# Completing a square for each off-diagonal term: one N–O σ bond and one lone pair of nitric acid with its N–O4 bond stretched to 1.40 Å

Nitric acid (HNO₃, SMILES O[N+](=O)[O-], with its heavy atoms numbered from the left), with its N–O4 bond stretched from 1.17 to 1.40 Å. We keep 4 electrons in 3 localized RHF/6-31G orbitals, and freeze the other 28. Filled in the mean field: 1 = σ(N–O4), 2 = p(O4). Empty: 3 = σ*(N–O4).

H = Σ h_pq E_pq + ½ Σ (pq|rs) (E_pq E_rs − δ_qr E_ps), where E_pq = a†_p↑ a_q↑ + a†_p↓ a_q↓. It is defined by these rounded integrals, in units of 10 millihartree, with h_pq = h_qp and (pq|rs) = (qp|rs) = (rs|pq). Any others are zero.
h11 = −292, h22 = −233, h33 = −207, h13 = 19
(11|11) = 79, (11|22) = 53, (11|33) = 69, (22|22) = 76, (22|33) = 64, (33|33) = 73
(12|12) = 2, (13|13) = 18, (23|23) = 3
(11|13) = 8, (22|13) = −15, (33|13) = −6
(12|23) = −2

Proved bounds are rounded outwards, the gaps between them come from the printed numbers, and a number after “at most” is rounded up. Means, estimates and other approximate numbers below are rounded one at a time, so a list of them can miss its exact total in the last digit, and one that shows as zero may just be small. The bounds and gains that are used to compare choices come from unrounded coefficients, so a proof with rounded ones can differ from them. Choices that are combined are tuned again together, so their gains do not simply add.

The aim is to bound the lowest energy E with two up and two down electrons from below, by using the Cauchy–Schwarz inequality to trade every term that moves electrons for terms that only count them.

## A trial state

H is small enough to diagonalize numerically, so we use the ground state and its energy to choose a short trial state, allowing up to nine configurations and 30 determinants in all. For an upper bound, mix these configurations, where |220⟩ means a†_1↑ a†_1↓ a†_2↑ a†_2↓ acting on the vacuum, and so on:
φ1 = |220⟩
φ2 = |022⟩
φ3 = |202⟩
The determinant |220⟩ has the energy −2·292 − 2·233 + 79 + 76 + 4·53 − 2·2 = −687. By the Slater–Condon rules, the lower triangle of ⟨φi|H + 687|φj⟩ is
φ1: 0
φ2: 18, 206
φ3: 3, 2, 81
Take ψ = 100 φ1 − 9 φ2 − 3 φ3. Then ⟨ψ|H + 687|ψ⟩ = −16677 and ⟨ψ|ψ⟩ = 10090, so E ≤ −687 − 16677/10090 ≤ −688.65.

## The terms to pay for

Write a1 = a_1↑ and b1 = a_1↓, x1 = a1†a1 and y1 = b1†b1 for their occupations, x1′ = 1 − x1, and so on. Let D be the part of H that is diagonal in these occupations. The ground state can be taken even or odd under reversing all spins. Then a term and its mirror image have the same mean, so we add their coefficients, and we average over each determinant and its mirror image. Measured from −687, D has the values
|220⟩ 0, |2↑↓⟩ 30, |202⟩ 81, |↑2↓⟩ 96, |↑↓2⟩ 119, |022⟩ 206

The amplitude of a single hop can depend on the other occupations. Wherever the hop can act, we can rewrite it by using x + x′ = 1 and the fixed numbers of electrons: the x′ add up to 1 and the y′ add up to 1. We choose the form whose pieces will be cheapest, which usually means factors that are rarely 1 in ψ:
a3†a1: 38 + 16 y1 − 26 x2 − 30 y2 − 12 y3 becomes −30 y1′ + 16 y2′ − 2 y3′

The rest of H is then Σ t (X + X†), with these terms.

| term | X | t | 2t ⟨X⟩ in ψ |
| --- | --- | --- | --- |
| 1 | a1†b2†b1a2 | 2 | 0.00 |
| 2 | a1†b3†b2a2 | −4 | 0.00 |
| 3 | a1†b3†b1a3 | 18 | 0.00 |
| 4 | a2†b2†b1a1 | 2 | 0.01 |
| 5 | a2†b3†b2a1 | −4 | 0.00 |
| 6 | a2†b3†b2a3 | 3 | 0.00 |
| 7 | a3†b3†b1a1 | 18 | −3.21 |
| 8 | a3†b3†b2a2 | 3 | −0.18 |
| 9 | y1′a3†a1 | −30 | 0.00 |
| 10 | y2′a3†a1 | 16 | 0.00 |
| 11 | y3′a3†a1 | −2 | 0.00 |

## Choosing how to factor each term

If X = ±A†B, and α and β are positive with αβ ≥ t², then
α A†A + β B†B + t (X + X†) = (αA ± tB)†(αA ± tB)/α + (β − t²/α) B†B ≥ 0.
So the term can be traded for −α A†A − β B†B, which is diagonal. In a state where these two have the means p and q, the best ratio is α/β = q/p, and the trade costs 2|t| √(pq). We want the factoring with the smallest pq, among those with at most two fermion operators in each factor. To estimate p and q, use ψ, adding 0.001 to the probability of every determinant, without normalizing again, so that none is free.

Term 2, a1†b3†b2a2:
(b3a1)†(b2a2): ⟨x1y3⟩ ≈ 0.0049 and ⟨x2y2⟩ ≈ 1.0031, which costs about 0.56
−(b2†a1)†(b3†a2): ⟨x1y2′⟩ ≈ 0.0029 and ⟨x2y3′⟩ ≈ 0.9931, which costs about 0.43
(a2†a1)†(b3†b2): ⟨x1x2′⟩ ≈ 0.004 and ⟨y2y3′⟩ ≈ 0.994, which costs about 0.50
(b2†b3)†(a1†a2): ⟨y2′y3⟩ ≈ 0.004 and ⟨x1′x2⟩ ≈ 0.011, which costs about 0.05
−(a2†b3)†(a1†b2): ⟨x2′y3⟩ ≈ 0.003 and ⟨x1′y2⟩ ≈ 0.010, which costs about 0.04
(a2†b2†)†(a1†b3†): ⟨x2′y2′⟩ ≈ 0.002 and ⟨x1′y3′⟩ ≈ 0.001, which costs about 0.01
Take (a2†b2†)†(a1†b3†).

Term 7, a3†b3†b1a1:
(b3a3)†(b1a1): ⟨x3y3⟩ ≈ 0.0129 and ⟨x1y1⟩ ≈ 0.9960, which costs about 4.08
−(b1†a3)†(b3†a1): ⟨x3y1′⟩ ≈ 0.010 and ⟨x1y3′⟩ ≈ 0.993, which costs about 3.59
(a1†a3)†(b3†b1): ⟨x1′x3⟩ ≈ 0.01103 and ⟨y1y3′⟩ ≈ 0.99408, which costs about 3.77
(b1†b3)†(a3†a1): ⟨y1′y3⟩ ≈ 0.01103 and ⟨x1x3′⟩ ≈ 0.99408, which costs about 3.77
−(a1†b3)†(a3†b1): ⟨x1′y3⟩ ≈ 0.010 and ⟨x3′y1⟩ ≈ 0.993, which costs about 3.59
(a1†b1†)†(a3†b3†): ⟨x1′y1′⟩ ≈ 0.00903 and ⟨x3′y3′⟩ ≈ 0.99208, which costs about 3.41
Take (a1†b1†)†(a3†b3†).

Term 9, y1′a3†a1:
(b1†a3)†(b1†a1): ⟨x3y1′⟩ ≈ 0.010 and ⟨x1y1′⟩ ≈ 0.002, which costs about 0.27
−(a1†b1†)†(a3†b1†): ⟨x1′y1′⟩ ≈ 0.009 and ⟨x3′y1′⟩ ≈ 0.001, which costs about 0.18
(y1′)†(a3†a1): ⟨y1′⟩ ≈ 0.01103 and ⟨x1x3′⟩ ≈ 0.99408, which costs about 6.28
(a1†a3)†(y1′): ⟨x1′x3⟩ ≈ 0.011 and ⟨y1′⟩ ≈ 0.011, which costs about 0.66
Take −(a1†b1†)†(a3†b1†).

Term 10, y2′a3†a1:
(b2†a3)†(b2†a1): ⟨x3y2′⟩ ≈ 0.0029 and ⟨x1y2′⟩ ≈ 0.0029, which costs about 0.09
−(a1†b2†)†(a3†b2†): ⟨x1′y2′⟩ ≈ 0.001 and ⟨x3′y2′⟩ ≈ 0.001, which costs about 0.03
(y2′)†(a3†a1): ⟨y2′⟩ ≈ 0.0039 and ⟨x1x3′⟩ ≈ 0.9941, which costs about 1.99
(a1†a3)†(y2′): ⟨x1′x3⟩ ≈ 0.011 and ⟨y2′⟩ ≈ 0.004, which costs about 0.21
Take −(a1†b2†)†(a3†b2†).

## Balancing the squares

Factor the other terms by the same rule. The bound will be the lowest value of what is left of D, so no determinant may be lowered too far. Each proof is tuned with a small margin for rounding and a slight preference for small α and β, which can lower its bound a little. With the ratios that suit ψ, |220⟩ would be left at about −1.9. Shifting the ratios numerically, to make the lowest value as high as possible, gives these.

| term | t | X | α A†A | β B†B | slack in ψ |
| --- | --- | --- | --- | --- | --- |
| 1 | 2 | (a2†b1†)†(a1†b2†) | 2 x2′y1′ | 2 x1′y2′ | 0.00 |
| 2 | −4 | (a2†b2†)†(a1†b3†) | 3.09 x2′y2′ | 5.18 x1′y3′ | 0.00 |
| 3 | 18 | (a3†b1†)†(a1†b3†) | 18 x3′y1′ | 18 x1′y3′ | 0.00 |
| 4 | 2 | (a1†b1†)†(a2†b2†) | 0.88 x1′y1′ | 4.58 x2′y2′ | 0.02 |
| 5 | −4 | (a1†b2†)†(a2†b3†) | 4 x1′y2′ | 4 x2′y3′ | 0.00 |
| 6 | 3 | (a3†b2†)†(a2†b3†) | 3 x3′y2′ | 3 x2′y3′ | 0.00 |
| 7 | 18 | (a1†b1†)†(a3†b3†) | 196 x1′y1′ | 1.66 x3′y3′ | 0.01 |
| 8 | 3 | (a2†b2†)†(a3†b3†) | 74 x2′y2′ | 0.13 x3′y3′ | 0.02 |
| 9 | −30 | −(a1†b1†)†(a3†b1†) | 10.11 x1′y1′ | 89.1 x3′y1′ | 0.08 |
| 10 | 16 | −(a1†b2†)†(a3†b2†) | 16 x1′y2′ | 16 x3′y2′ | 0.00 |
| 11 | −2 | −(a1†b3†)†(a3†b3†) | 64 x1′y3′ | 0.07 x3′y3′ | 0.07 |

What is left of D is
|220⟩ −1.86, |2↑↓⟩ 17, |202⟩ −0.67, |↑2↓⟩ −1.14, |↑↓2⟩ 107, |022⟩ −0.99
Its lowest value gives E ≥ −687 − 1.86 = −688.86. That is at most 0.21 below the upper bound. The slacks in the table account for 0.20, and determinants that are left above the lowest for 0.01.

## Looking for better squares

No ratios can do much better with these squares, because they can't rule out a mixture of determinants with about these probabilities, each including its mirror image, in which the terms lower the energy by as much as the squares allow:
|220⟩ 0.988, |202⟩ 0.0016, |↑2↓⟩ 0.0019, |022⟩ 0.0083
These are rounded, and any under 0.000001 are left out, so they may not add up to exactly 1.

A new square can help only if it rules that mixture out.
- Another factoring can help only if its pq is smaller for the mixture.
- Putting 1 = a†a + aa† between A† and B, for any spin orbital, gives factors with one more fermion operator, which lower fewer determinants.
- A square of two products lets its term lower the energy, whatever its sign in ψ. If the term doesn't really lower the energy, add a third product that cancels the other two on ψ. Its cross terms change other terms' coefficients.

For each term, we scan all the other factorings, and all the ways to insert 1 just once in its present factoring, to find which cost least for the mixture. We also scan the terms' factors for a third product that cancels well. The candidates are the most promising few of each kind, judged by their costs and by the terms' signs in ψ.

With the best unrounded ratios, the squares so far give about −688.83. Here are the candidates that the scan picks, with costs from the unrounded probabilities, and each with the rise from that when all the ratios are balanced again (computed, not proved).
1. Factor some of term 1 as −(b1†a1)†(b2†a2). Its cost for the mixture goes from 0.00 to 0.00. Rise: 0.00.
2. Square a2†b2† − a1†b3† − 0.33 a1†b1† for term 2. That term's full cost for the mixture is 0.01, and it contributes 0.00 in ψ. Rise: 0.00.
3. Factor some of term 3 as −(b1†a1)†(b3†a3). Its cost for the mixture goes from 0.03 to 0.03. Rise: 0.00.
4. Square a1†b1† + a2†b2† + 0.12 a3†b3† for term 4. That term's full cost for the mixture is 0.01, and it contributes 0.01 in ψ. Rise: 0.03.
5. Square a1†b1† + a3†b1† + 0.09 a3†b3† for term 9. That term's full cost for the mixture is 0.17, and it contributes 0.00 in ψ. Rise: 0.14.
We add them in turn, largest rise first, and keep up to four that each gain more than 0.03 plus 6% of the gap to the upper bound, both alone and on top of those already kept. If together they close less than 15% of that gap, we keep none.
Take candidate 5, for a bound of about −688.69.

We scan again, and try four candidates, but none adds enough to keep. The best would raise the bound by about 0.03 (computed, not proved).

## The improved proof

With |A|² = A†A, subtract
30|a1†b1† + a3†b1† + 0.09 a3†b3†|², which takes 30 x1′y1′ + 30 x3′y1′ + 0.243 x3′y3′ from D
That leaves t = 15.3 for term 7, t = 0 for term 9 and t = 0.7 for term 11.

| term | t | X | α A†A | β B†B | slack in ψ |
| --- | --- | --- | --- | --- | --- |
| 1 | 2 | (a2†b1†)†(a1†b2†) | 2 x2′y1′ | 2 x1′y2′ | 0.00 |
| 2 | −4 | (a2†b2†)†(a1†b3†) | 1.04 x2′y2′ | 15.5 x1′y3′ | 0.00 |
| 3 | 18 | (a3†b1†)†(a1†b3†) | 18 x3′y1′ | 18 x1′y3′ | 0.00 |
| 4 | 2 | (a1†b1†)†(a2†b2†) | 0.9 x1′y1′ | 4.45 x2′y2′ | 0.02 |
| 5 | −4 | (a1†b2†)†(a2†b3†) | 4 x1′y2′ | 4 x2′y3′ | 0.00 |
| 6 | 3 | (a3†b2†)†(a2†b3†) | 3 x3′y2′ | 3 x2′y3′ | 0.00 |
| 7 | 15.3 | (a1†b1†)†(a3†b3†) | 176 x1′y1′ | 1.34 x3′y3′ | 0.01 |
| 8 | 3 | (a2†b2†)†(a3†b3†) | 76 x2′y2′ | 0.12 x3′y3′ | 0.01 |
| 10 | 16 | −(a1†b2†)†(a3†b2†) | 16 x1′y2′ | 16 x3′y2′ | 0.00 |
| 11 | 0.7 | −(a1†b3†)†(a3†b3†) | 69 x1′y3′ | 0.01 x3′y3′ | 0.01 |

What is left of D is
|220⟩ −1.713, |2↑↓⟩ 17, |202⟩ −0.49, |↑2↓⟩ 20.75, |↑↓2⟩ 107, |022⟩ −0.9
Its lowest value gives E ≥ −687 − 1.713 = −688.713. That is at most 0.07 below the upper bound. The slacks in the table account for 0.05, the squares of three products for 0.00, and determinants that are left above the lowest for 0.01. Rounding accounts for the remaining 0.01.

## Result

So, rounding outwards, −688.72 ≤ E ≤ −688.65 is proved for this Hamiltonian. The window is 0.07 wide (about 0.70 millihartree), against the 1.65 by which the upper bound lies below the lowest determinant. Diagonalizing in floating point gives E ≈ −688.66, which isn't part of the proof.

# The same method for 5 electrons in 4 orbitals of the methyleneamidogen radical with its C–H3 and C–H4 bonds stretched to 2.30 Å

The methyleneamidogen radical (CH₂N, SMILES C=[N]), with its C–H3 and C–H4 bonds stretched from 1.10 to 2.30 Å. Bond lengths in Å: C–N 1.21. We keep 5 electrons in 4 localized ROHF/6-31G* orbitals of the doublet, and freeze the other 10. Filled in the mean field: 1 = sp(N), 2 = π(C–N). Half filled: 3 = s(H3) − s(H4). Empty: 4 = π*(C–N). Only the repulsion integrals that round to at least 20 millihartree in size are kept, and the mean field of the others is included in h.

H = Σ h_pq E_pq + ½ Σ (pq|rs) (E_pq E_rs − δ_qr E_ps), where E_pq = a†_p↑ a_q↑ + a†_p↓ a_q↓. It is defined by these rounded integrals, in units of 10 millihartree, with h_pq = h_qp and (pq|rs) = (qp|rs) = (rs|pq). Any others are zero.
h11 = −250, h22 = −209, h33 = −121, h44 = −172, h24 = 34
(11|11) = 75, (11|22) = 48, (11|33) = 20, (11|44) = 48, (22|22) = 52, (22|33) = 22, (22|44) = 52, (33|33) = 35, (33|44) = 22, (44|44) = 54
(12|12) = 4, (14|14) = 6, (24|24) = 15
(11|24) = −17, (22|24) = −5
(12|14) = −5

The aim is to bound the lowest energy E with three up and two down electrons from below, by using the Cauchy–Schwarz inequality to trade every term that moves electrons for terms that only count them.

## A trial state

H is small enough to diagonalize numerically, so we use the ground state and its energy to choose a short trial state, allowing up to nine configurations and 30 determinants in all. For an upper bound, mix these configurations, where |22↑0⟩ means a†_1↑ a†_1↓ a†_2↑ a†_2↓ a†_3↑ acting on the vacuum, and so on:
φ1 = |22↑0⟩
φ2 = |20↑2⟩
φ3 = |02↑2⟩
φ4 = |2↑↑↓⟩ − |2↓↑↑⟩
The determinant |22↑0⟩ has the energy −2·250 − 2·209 − 121 + 75 + 52 + 4·48 + 2·20 + 2·22 − 2·4 = −644. By the Slater–Condon rules, the lower triangle of ⟨φi|H + 644|φj⟩ is
φ1: 0
φ2: 15, 72
φ3: 6, 4, 133
φ4: 0, −10, −10, 100
Take ψ = 50 φ1 − 10 φ2 − 2 φ3 − φ4. Then ⟨ψ|H + 644|ψ⟩ = −8448 and ⟨ψ|ψ⟩ = 2606, so E ≤ −644 − 8448/2606 ≤ −647.24.

## The terms to pay for

Measured from −644, D has the values
|22↑0⟩ 0, |2↑20⟩ 19, |2↑↓↑⟩ 20, |2↓↑↑⟩ 35, |2↑↑↓⟩ 35, |↑220⟩ 41, |220↑⟩ 44, |↑2↓↑⟩ 44, |↓2↑↑⟩ 50, |↑2↑↓⟩ 50, |202↑⟩ 54, |↓↑2↑⟩ 67, |20↑2⟩ 72, |↑↓2↑⟩ 76, |↑↑2↓⟩ 78, |2↑02⟩ 81, |↑↑↓2⟩ 83, |↓↑↑2⟩ 87, |↑↓↑2⟩ 87, |↑202⟩ 98, |↑022⟩ 115, |022↑⟩ 120, |02↑2⟩ 133, |0↑22⟩ 159

The amplitude of a single hop can depend on the other occupations. Wherever the hop can act, we can rewrite it by using x + x′ = 1 and the fixed numbers of electrons: the x′ add up to 1 and the y add up to 2. We choose the form whose pieces will be cheapest, which usually means factors that are rarely 1 in ψ:
a4†a2: 34 − 12 x1 − 17 y1 − 5 y2 becomes 17 y1′ + 5 y2′
b4†b2: 34 − 17 x1 − 12 y1 − 5 x2 becomes 17 x1′ + 12 y1′ + 5 x2′

The rest of H is then Σ t (X + X†), with these terms.

| term | X | t | 2t ⟨X⟩ in ψ |
| --- | --- | --- | --- |
| 1 | a1†b2†b1a2 | 4 | 0.00 |
| 2 | a1†b4†b1a2 | −5 | 0.00 |
| 3 | a4†b1†b2a1 | −5 | 0.00 |
| 4 | a1†b4†b1a4 | 6 | 0.00 |
| 5 | a2†b2†b1a1 | 4 | 0.06 |
| 6 | a2†b4†b1a1 | −5 | −0.01 |
| 7 | a4†b2†b1a1 | −5 | −0.01 |
| 8 | a2†b4†b2a4 | 15 | 0.01 |
| 9 | a4†b4†b1a1 | 6 | −0.46 |
| 10 | a4†b4†b2a2 | 15 | −5.76 |
| 11 | y1′a4†a2 | 17 | 0.00 |
| 12 | y2′a4†a2 | 5 | −0.04 |
| 13 | x1′b4†b2 | 17 | 0.00 |
| 14 | y1′b4†b2 | 12 | 0.00 |
| 15 | x2′b4†b2 | 5 | −0.04 |

## Choosing how to factor each term

Term 8, a2†b4†b2a4:
(b4a2)†(b2a4): ⟨x2y4⟩ ≈ 0.011 and ⟨x4y2⟩ ≈ 0.011, which costs about 0.33
−(b2†a2)†(b4†a4): ⟨x2y2′⟩ ≈ 0.0094 and ⟨x4y4′⟩ ≈ 0.0094, which costs about 0.28
(a4†a2)†(b4†b2): ⟨x2x4′⟩ ≈ 0.9657 and ⟨y2y4′⟩ ≈ 0.9677, which costs about 29.00
(b2†b4)†(a2†a4): ⟨y2′y4⟩ ≈ 0.0468 and ⟨x2′x4⟩ ≈ 0.0448, which costs about 1.37
−(a4†b4)†(a2†b2): ⟨x4′y4⟩ ≈ 0.0034 and ⟨x2′y2⟩ ≈ 0.0034, which costs about 0.10
(a4†b2†)†(a2†b4†): ⟨x4′y2′⟩ ≈ 0.0034 and ⟨x2′y4′⟩ ≈ 0.0034, which costs about 0.10
Take −(a4†b4)†(a2†b2).

Term 9, a4†b4†b1a1:
(b4a4)†(b1a1): ⟨x4y4⟩ ≈ 0.0489 and ⟨x1y1⟩ ≈ 1.0075, which costs about 2.66
−(b1†a4)†(b4†a1): ⟨x4y1′⟩ ≈ 0.0105 and ⟨x1y4′⟩ ≈ 0.9687, which costs about 1.21
(a1†a4)†(b4†b1): ⟨x1′x4⟩ ≈ 0.0075 and ⟨y1y4′⟩ ≈ 0.9677, which costs about 1.02
(b1†b4)†(a4†a1): ⟨y1′y4⟩ ≈ 0.0095 and ⟨x1x4′⟩ ≈ 0.9657, which costs about 1.15
−(a1†b4)†(a4†b1): ⟨x1′y4⟩ ≈ 0.0045 and ⟨x4′y1⟩ ≈ 0.9627, which costs about 0.79
(a1†b1†)†(a4†b4†): ⟨x1′y1′⟩ ≈ 0.0045 and ⟨x4′y4′⟩ ≈ 0.9623, which costs about 0.79
Take (a1†b1†)†(a4†b4†).

Term 10, a4†b4†b2a2:
(b4a4)†(b2a2): ⟨x4y4⟩ ≈ 0.0489 and ⟨x2y2⟩ ≈ 0.9699, which costs about 6.53
−(b2†a4)†(b4†a2): ⟨x4y2′⟩ ≈ 0.0474 and ⟨x2y4′⟩ ≈ 0.9683, which costs about 6.43
(a2†a4)†(b4†b2): ⟨x2′x4⟩ ≈ 0.04476 and ⟨y2y4′⟩ ≈ 0.96771, which costs about 6.24
(b2†b4)†(a4†a2): ⟨y2′y4⟩ ≈ 0.046757 and ⟨x2x4′⟩ ≈ 0.965708, which costs about 6.37
−(a2†b4)†(a4†b2): ⟨x2′y4⟩ ≈ 0.0414 and ⟨x4′y2⟩ ≈ 0.9623, which costs about 5.99
(a2†b2†)†(a4†b4†): ⟨x2′y2′⟩ ≈ 0.0414 and ⟨x4′y4′⟩ ≈ 0.9623, which costs about 5.99
Take −(a2†b4)†(a4†b2).

Term 11, y1′a4†a2:
(b1†a4)†(b1†a2): ⟨x4y1′⟩ ≈ 0.0105 and ⟨x2y1′⟩ ≈ 0.0105, which costs about 0.36
−(a2†b1†)†(a4†b1†): ⟨x2′y1′⟩ ≈ 0.003 and ⟨x4′y1′⟩ ≈ 0.003, which costs about 0.10
(y1′)†(a4†a2): ⟨y1′⟩ ≈ 0.01353 and ⟨x2x4′⟩ ≈ 0.96571, which costs about 3.89
(a2†a4)†(y1′): ⟨x2′x4⟩ ≈ 0.0448 and ⟨y1′⟩ ≈ 0.0135, which costs about 0.84
Take −(a2†b1†)†(a4†b1†).

Term 12, y2′a4†a2:
(b2†a4)†(b2†a2): ⟨x4y2′⟩ ≈ 0.047 and ⟨x2y2′⟩ ≈ 0.009, which costs about 0.21
−(a2†b2†)†(a4†b2†): ⟨x2′y2′⟩ ≈ 0.0414 and ⟨x4′y2′⟩ ≈ 0.0034, which costs about 0.12
(y2′)†(a4†a2): ⟨y2′⟩ ≈ 0.0508 and ⟨x2x4′⟩ ≈ 0.9657, which costs about 2.21
(a2†a4)†(y2′): ⟨x2′x4⟩ ≈ 0.045 and ⟨y2′⟩ ≈ 0.051, which costs about 0.48
Take −(a2†b2†)†(a4†b2†).

## Balancing the squares

Factor the other terms by the same rule. With the ratios that suit ψ, |↑↓↑2⟩ would be left at about −45.3. Shifting the ratios numerically, to make the lowest value as high as possible, gives these.

| term | t | X | α A†A | β B†B | slack in ψ |
| --- | --- | --- | --- | --- | --- |
| 1 | 4 | (a2†b1†)†(a1†b2†) | 1.7 x2′y1′ | 9.43 x1′y2′ | 0.00 |
| 2 | −5 | (a2†b1†)†(a1†b4†) | 2.51 x2′y1′ | 9.98 x1′y4′ | 0.00 |
| 3 | −5 | (a1†b2†)†(a4†b1†) | 8.7 x1′y2′ | 2.88 x4′y1′ | 0.00 |
| 4 | 6 | (a4†b1†)†(a1†b4†) | 4.08 x4′y1′ | 8.84 x1′y4′ | 0.00 |
| 5 | 4 | (a1†b1†)†(a2†b2†) | 1.57 x1′y1′ | 10.2 x2′y2′ | 0.46 |
| 6 | −5 | (a1†b1†)†(a2†b4†) | 1.07 x1′y1′ | 23.4 x2′y4′ | 0.00 |
| 7 | −5 | (a1†b1†)†(a4†b2†) | 2.96 x1′y1′ | 8.47 x4′y2′ | 0.00 |
| 8 | 15 | −(a4†b4)†(a2†b2) | 20.3 x4′y4 | 11.09 x2′y2 | 0.02 |
| 9 | 6 | (a1†b1†)†(a4†b4†) | 78 x1′y1′ | 0.47 x4′y4′ | 0.11 |
| 10 | 15 | −(a2†b4)†(a4†b2) | 53.5 x2′y4 | 4.21 x4′y2 | 0.34 |
| 11 | 17 | −(a2†b1†)†(a4†b1†) | 12.57 x2′y1′ | 23 x4′y1′ | 0.00 |
| 12 | 5 | −(a2†b2†)†(a4†b2†) | 7.58 x2′y2′ | 3.3 x4′y2′ | 0.25 |
| 13 | 17 | −(a1†b2†)†(a1†b4†) | 20 x1′y2′ | 14.45 x1′y4′ | 0.00 |
| 14 | 12 | −(b1†b2†)†(b1†b4†) | 20.3 y1′y2′ | 7.1 y1′y4′ | 0.00 |
| 15 | 5 | (a2†b4)†(a2†b2) | 5 x2′y4 | 5.01 x2′y2 | 0.16 |

What is left of D is
|22↑0⟩ −4.68, |2↑20⟩ 6.76, |2↑↓↑⟩ 20, |2↓↑↑⟩ −4.5, |2↑↑↓⟩ 2.93, |↑220⟩ −0.74, |220↑⟩ 44, |↑2↓↑⟩ 36.9, |↓2↑↑⟩ 16.73, |↑2↑↓⟩ −4.47, |202↑⟩ 12.82, |↓↑2↑⟩ −4.4, |20↑2⟩ −4.28, |↑↓2↑⟩ 12.62, |↑↑2↓⟩ −4.33, |2↑02⟩ 81, |↑↑↓2⟩ 62.7, |↓↑↑2⟩ 48.87, |↑↓↑2⟩ −4.38, |↑202⟩ 98, |↑022⟩ 1.64, |022↑⟩ −3.97, |02↑2⟩ 49.4, |0↑22⟩ 16.97
Its lowest value gives E ≥ −644 − 4.68 = −648.68. That is at most 1.44 below the upper bound. The slacks in the table account for 1.34, and determinants that are left above the lowest for 0.10.

## Looking for better squares

No ratios can do much better with these squares, because they can't rule out a mixture of determinants with about these probabilities, in which the terms lower the energy by as much as the squares allow:
|22↑0⟩ 0.874, |2↓↑↑⟩ 0.00023, |↑2↑↓⟩ 0.036, |↓↑2↑⟩ 0.012, |20↑2⟩ 0.00078, |↑↑2↓⟩ 0.0018, |↑↓↑2⟩ 0.070, |022↑⟩ 0.0051
These are rounded, and any under 0.000001 are left out, so they may not add up to exactly 1.

With the best unrounded ratios, the squares so far give about −648.63. Here are the candidates that the scan picks, with costs from the unrounded probabilities, and each with the rise from that when all the ratios are balanced again (computed, not proved).
1. Square a1†b1† + a2†b2† + 0.24 a4†b4† for term 5. That term's full cost for the mixture is 0.02, and it contributes 0.06 in ψ. Rise: 1.17.
2. Square a1†b1† − a2†b4† − 0.1 a2†b2† for term 6. That term's full cost for the mixture is 0.01, and it contributes −0.01 in ψ. Rise: 0.00.
3. Square a1†b1† − a4†b2† − 0.1 a2†b2† for term 7. That term's full cost for the mixture is 0.03, and it contributes −0.01 in ψ. Rise: 0.00.
4. Factor some of term 8 as (a4†b2†)†(a2†b4†). Its cost for the mixture goes from 1.54 to 0.02. Rise: 0.74.
5. Insert y4 + y4′ in term 8, for −(y4a4†)†(a2†b4†b2). Its cost for the mixture goes from 1.54 to 0.09. Rise: 0.74.
6. Insert y3 + y3′ in term 9, for (a1†b1†b3)†(a4†b4†b3) − (a1†b1†b3†)†(a4†b3†b4†). Its cost for the mixture goes from 0.80 to 0.00. Rise: 0.18.
7. Factor some of term 10 as (a2†b2†)†(a4†b4†). Its cost for the mixture goes from 7.60 to 0.78. Rise: 1.02.
8. Insert y2 + y2′ in term 10, for −(a2†b2†b4)†(y2a4†). Its cost for the mixture goes from 7.60 to 0.80. Rise: 1.02.
Take candidate 1, for a bound of about −647.46.

What can't be ruled out now is a mixture of determinants with about these probabilities, in which the terms lower the energy by as much as the squares allow:
|22↑0⟩ 0.941, |2↓↑↑⟩ 0.00083, |2↑↑↓⟩ 0.00041, |↓↑2↑⟩ 0.0013, |20↑2⟩ 0.042, |↑↑2↓⟩ 0.0040, |↑↓↑2⟩ 0.0053, |022↑⟩ 0.0047
These are rounded, and any under 0.000001 are left out, so they may not add up to exactly 1.

With the best unrounded ratios, the squares so far give about −647.46. Here are the candidates that the scan picks, with costs from the unrounded probabilities, and each with the rise from that when all the ratios are balanced again (computed, not proved).
1. Square a1†b1† − a2†b4† − 0.1 a2†b2† for term 6. That term's full cost for the mixture is 0.02, and it contributes −0.01 in ψ. Rise: 0.00.
2. Square a1†b1† − a4†b2† − 0.1 a2†b2† for term 7. That term's full cost for the mixture is 0.05, and it contributes −0.01 in ψ. Rise: 0.00.
3. Factor some of term 9 as −(a1†b4)†(a4†b1). Its cost for the mixture goes from 0.80 to 0.00. Rise: 0.05.
4. Insert y3 + y3′ in term 9, for (a1†b1†b3)†(a4†b4†b3) − (a1†b1†b3†)†(a4†b3†b4†). Its cost for the mixture goes from 0.80 to 0.00. Rise: 0.07.
5. Factor some of term 10 as (a2†b2†)†(a4†b4†). Its cost for the mixture goes from 6.35 to 5.98. Rise: 0.06.
6. Insert y1 + y1′ in term 10, for −(a2†b4b1)†(a4†b2b1) − (a2†b1†b4)†(a4†b1†b2). Its cost for the mixture goes from 6.35 to 5.98. Rise: 0.06.
7. Insert y2 + y2′ in term 11, for −(a2†b1†b2)†(a4†b1†b2) − (a2†b1†b2†)†(a4†b1†b2†). Its cost for the mixture goes from 0.16 to 0.00. Rise: 0.01.
Take candidates 4 and 6, for a bound of about −647.31.

We allow only two rounds, so we stop here.

## The improved proof

With |A|² = A†A, subtract
15.6|a1†b1† + a2†b2† + 0.24 a4†b4†|², which takes 15.6 x1′y1′ + 15.6 x2′y2′ + 0.89856 x4′y4′ from D
That leaves t = −11.6 for term 5, t = 2.256 for term 9 and t = 11.256 for term 10.

| term | t | X | α A†A | β B†B | slack in ψ |
| --- | --- | --- | --- | --- | --- |
| 1 | 4 | (a2†b1†)†(a1†b2†) | 4 x2′y1′ | 4 x1′y2′ | 0.00 |
| 2 | −5 | (a2†b1†)†(a1†b4†) | 6.26 x2′y1′ | 4 x1′y4′ | 0.00 |
| 3 | −5 | (a1†b2†)†(a4†b1†) | 5.96 x1′y2′ | 4.2 x4′y1′ | 0.00 |
| 4 | 6 | (a4†b1†)†(a1†b4†) | 6.29 x4′y1′ | 5.73 x1′y4′ | 0.00 |
| 5 | −11.6 | (a1†b1†)†(a2†b2†) | 55 x1′y1′ | 2.45 x2′y2′ | 0.00 |
| 6 | −5 | (a1†b1†)†(a2†b4†) | 5.66 x1′y1′ | 4.42 x2′y4′ | 0.00 |
| 7 | −5 | (a1†b1†)†(a4†b2†) | 6.93 x1′y1′ | 3.61 x4′y2′ | 0.00 |
| 8 | 15 | −(a4†b4)†(a2†b2) | 17.4 x4′y4 | 12.94 x2′y2 | 0.02 |
| 9 | 2.256 | (a1†b1†b3)†(a4†b4†b3) | 7.8 x1′y1′y3 | 0.66 x4′y3y4′ | 0.00 |
| 9 | 2.256 | −(a1†b1†b3†)†(a4†b3†b4†) | 52 x1′y1′y3′ | 0.1 x4′y3′y4′ | 0.00 |
| 10 | 11.256 | −(a2†b4b1)†(a4†b2b1) | 54.4 x2′y1y4 | 2.33 x4′y1y2 | 0.00 |
| 10 | 11.256 | −(a2†b1†b4)†(a4†b1†b2) | 13.4 x2′y1′y4 | 9.46 x4′y1′y2 | 0.00 |
| 11 | 17 | −(a2†b1†)†(a4†b1†) | 20.2 x2′y1′ | 14.31 x4′y1′ | 0.00 |
| 12 | 5 | −(a2†b2†)†(a4†b2†) | 1.47 x2′y2′ | 17.1 x4′y2′ | 0.02 |
| 13 | 17 | −(a1†b2†)†(a1†b4†) | 21.2 x1′y2′ | 13.64 x1′y4′ | 0.00 |
| 14 | 12 | −(b1†b2†)†(b1†b4†) | 16.9 y1′y2′ | 8.53 y1′y4′ | 0.00 |
| 15 | 5 | (a2†b4)†(a2†b2) | 1.2 x2′y4 | 20.9 x2′y2 | 0.02 |

What is left of D is
|22↑0⟩ −3.32856, |2↑20⟩ −3.26856, |2↑↓↑⟩ 20, |2↓↑↑⟩ −3.26, |2↑↑↓⟩ −3.11, |↑220⟩ −3.34856, |220↑⟩ 44, |↑2↓↑⟩ 35.47, |↓2↑↑⟩ 26.63, |↑2↑↓⟩ −1.66, |202↑⟩ 30.06, |↓↑2↑⟩ 12.47, |20↑2⟩ −3.12, |↑↓2↑⟩ −1.25, |↑↑2↓⟩ −1.81, |2↑02⟩ 81, |↑↑↓2⟩ 66.1, |↓↑↑2⟩ 55.84, |↑↓↑2⟩ 8.1, |↑202⟩ 98, |↑022⟩ 33.52, |022↑⟩ −2.89, |02↑2⟩ −2.19, |0↑22⟩ 19.95
Its lowest value gives E ≥ −644 − 3.34856 = −647.34856. That is at most 0.11 below the upper bound. The slacks in the table account for 0.06, the squares of three products for 0.00, and determinants that are left above the lowest for 0.03. Rounding accounts for the remaining 0.02.

## Result

So, rounding outwards, −647.35 ≤ E ≤ −647.24 is proved for this Hamiltonian. The window is 0.11 wide (about 1.1 millihartree), against the 3.24 by which the upper bound lies below the lowest determinant. Diagonalizing in floating point gives E ≈ −647.24, which isn't part of the proof.